Sturmian bounds for HeH₁₂¹³⁺ as a centred icosahedron

Nucleus 1 (charge 2) is at the origin; nuclei 2–13 (charge 1) are 2.5 from the origin along the cyclic shifts of (0,±2,±(√5+1)). They are held fixed. An electron in ℝ³, at distances r₁, …, r₁₃ from them, has H = −½Δ − 2/r₁ − 1/r₂ − … − 1/r₁₃ in atomic units. We enclose its ground energy E.

Bounds are rounded outwards (lower ones down, upper ones up), and the ratios Mv/v up for E's lower bound and down for its upper one. Gaps and percentages of −E come from the printed bounds.

The point group Ih makes the sites within {2–13} equivalent. The table gives the distances Rᵢⱼ, the potential of the other charges Zⱼ, and ⟨H⟩ (rounded up) in each nucleus's own 1s orbital. Distances, overlaps and matrices are shown rounded, but used unrounded.
site | to 1 | to 2–13 | Σ Zⱼ/Rᵢⱼ | 1s energy
1 | – | 2.5 (×12) | 4.80 | −6.79
2 | 2.5 | 2.63 (×5), 4.25 (×5), 5 | 4.08 | −4.52
Site 1 gives E ≤ −6.79, and merging all 14 units of charge gives E ≥ −98.

In the inner product of −½Δ + k²/2, k/rᵢ = Σₙ Pᵢₙ/n, where Pᵢₙ projects on the n² Sturmians of shell n about site i (hydrogen orbitals, all with exponent k). So H ≥ −k²/2 exactly when K = Σ ZᵢPᵢₙ/n is at most k (Birman–Schwinger). Past shell N, replacing 1/n by 1/(N+1) raises K and gives a lower bound on E, while replacing it by 0 gives an upper bound. As Σₙ Pᵢₙ = 1, either leaves a finite matrix.

For N = 1, K ≤ 7 + ½Σ ZᵢPᵢ₁, and that sum's nonzero eigenvalues are those of Mᵢⱼ = S(Rᵢⱼ)Zⱼ, with the overlap S(R) = (1+kR)e^(−kR). For a positive v, the top one lies between the least and greatest (Mv)ᵢ/vᵢ (Collatz–Wielandt). At k = 8.1, S(2.5) = 3.4×10⁻⁸ and the rest are under 0.0005. With v = 1 the greatest ratio is 2.001. So K ≤ 7 + 2.001/2 ≤ 8.1, and E ≥ −32.805.
For the upper bound, K ≥ Σ ZᵢPᵢ₁. At k = 2, S(2.5) = 0.040, S(2.63) = 0.033, S(4.25) = 0.0019 and the rest are under 0.0005. Here are M, with its columns summed over equivalent sites, and a v:
M | 1 | 2–13 | v | Mv/v
1 | 2 | 0.485 | 11 | 2.044
2 | 0.081 | 1.173 | 1 | 2.062
So K reaches 2.044 ≥ 2, and E ≤ −2.

For N = 2, K ≤ 14/3 + Σ Zᵢ(2Pᵢ₁/3 + Pᵢ₂/6). The ground state is positive, hence symmetric, which leaves 5 functions: the 1s, the 2s and the 2p that points away from the centroid, each summed over equivalent sites and divided by the root of their number. With w = kR, overlaps along a bond are e^(−w) times −2w²/3 (1s, 2s), 1+w−2w²/3+w³/3 (2s, 2s), 2w(1+w)/3 (1s, facing 2p), w(1+w−w²)/3 (2s, facing 2p), 1+w−w³/3 (parallel 2pσ) and 1+w+w²/3 (2pπ). At k = 6.1, let G be the Gram matrix, and d be 6.1 − 14/3 divided by 2Zᵢ/3 or Zᵢ/6. Then G ≤ diag(d) proves K ≤ k.
G | 1s on 1 | 2s on 1 | 1s on 2–13 | 2s on 2–13 | 2p on 2–13 | d
1s on 1 | 1.000 | 0.000 | 1×10⁻⁵ | −0.0001 | −0.0001 | 1.075
2s on 1 | 0.000 | 1.000 | −0.0001 | 0.001 | 0.001 | 4.3
1s on 2–13 | 1×10⁻⁵ | −0.0001 | 1.000 | −9×10⁻⁵ | −5×10⁻⁵ | 2.15
2s on 2–13 | −0.0001 | 0.001 | −9×10⁻⁵ | 1.001 | 0.0004 | 8.6
2p on 2–13 | −0.0001 | 0.001 | −5×10⁻⁵ | 0.0004 | 1.000 | 8.6
diag(d) − G has the positive pivots 0.0750, 3.30, 1.15, 7.60 and 7.60, so E ≥ −18.605.

More shells, with k tuned, give these bounds in interval arithmetic. Only functions invariant under Ih are needed, as the ground state is positive.
N | functions | tail 14/(N+1) | lower | upper | gap/(−E) | time
1 | 2 | 7 | −32.1 | −2.0 | 444% | 10 ms
2 | 5 | 14/3 | −18.1 | −2.5 | 230% | 10 ms
3 | 9 | 7/2 | −12.6 | −3.4 | 136% | 20 ms
4 | 14 | 14/5 | −9.69 | −4.36 | 79% | 10 ms
6 | 28 | 2 | −7.38 | −6.02 | 20% | 10 ms
8 | 52 | 14/9 | −6.98 | −6.61 | 5.5% | 20 ms
12 | 129 | 14/13 | −6.85 | −6.74 | 1.6% | 50 ms
16 | 260 | 14/17 | −6.819 | −6.773 | 0.68% | 0.1 s
20 | 458 | 2/3 | −6.810 | −6.785 | 0.37% | 0.5 s
From N = 12 to 20 the gap falls like N^−2.9. At N = 20 the printed upper bound still doesn't beat site 1's single orbital, −6.79. An uncertified Ritz calculation in 568 Gaussians gives −6.800.

A cut only misprices the weight beyond it. Here, uncertified, are the N = 20 trial state's weights ⟨Pᵢₙ⟩ in percent, the Gaussians' ⟨1/rᵢ⟩ = −∂E/∂Zᵢ, and the same derivative of the N = 2 lower bound.
site | n=1 | 2 | 3 | 4 | 5 | 6 | 7 | 8 | n>8 | ⟨1/rᵢ⟩ | at N=2
1 | 68.3 | 26.0 | 4.8 | 0.8 | 0.1 | <0.1 | <0.1 | <0.1 | <0.1 | 2.00 | 6.00
2 | <0.1 | 0.3 | 2.1 | 8.8 | 21.9 | 29.3 | 18.9 | 6.6 | 12.1 | 0.400 | 2.00
So ⟨−½Δ⟩ ≈ −6.800 + 2×2.00 + 12×0.400 ≈ 2.0. Cutting only some sites from 20 shells to 2 drops the lower bound from −6.810 to −18.01 for {2–13} (165% of −E) and −6.814 for {1} (0.059%).

Multiplying every length by t, at N = 20, with the nuclear repulsion U ≥ 29.26/t:
t | E | gap/(−E) | E + U at least
0.25 | [−19.8267, −19.8247] | 0.010% | 97.2
0.5 | [−11.4998, −11.4946] | 0.045% | 47.0
0.75 | [−8.398, −8.385] | 0.16% | 30.6
1 | [−6.810, −6.785] | 0.37% | 22.4
1.25 | [−5.858, −5.815] | 0.74% | 17.5
1.5 | [−5.228, −5.163] | 1.3% | 14.2
2 | [−4.46, −4.33] | 3.0% | 10.1
E rises with t (Lieb–Simon), so each row's lower bound holds out to the next, starting from −98 at t = 0. That keeps E + U above He⁺'s −2 for all t ≤ 2.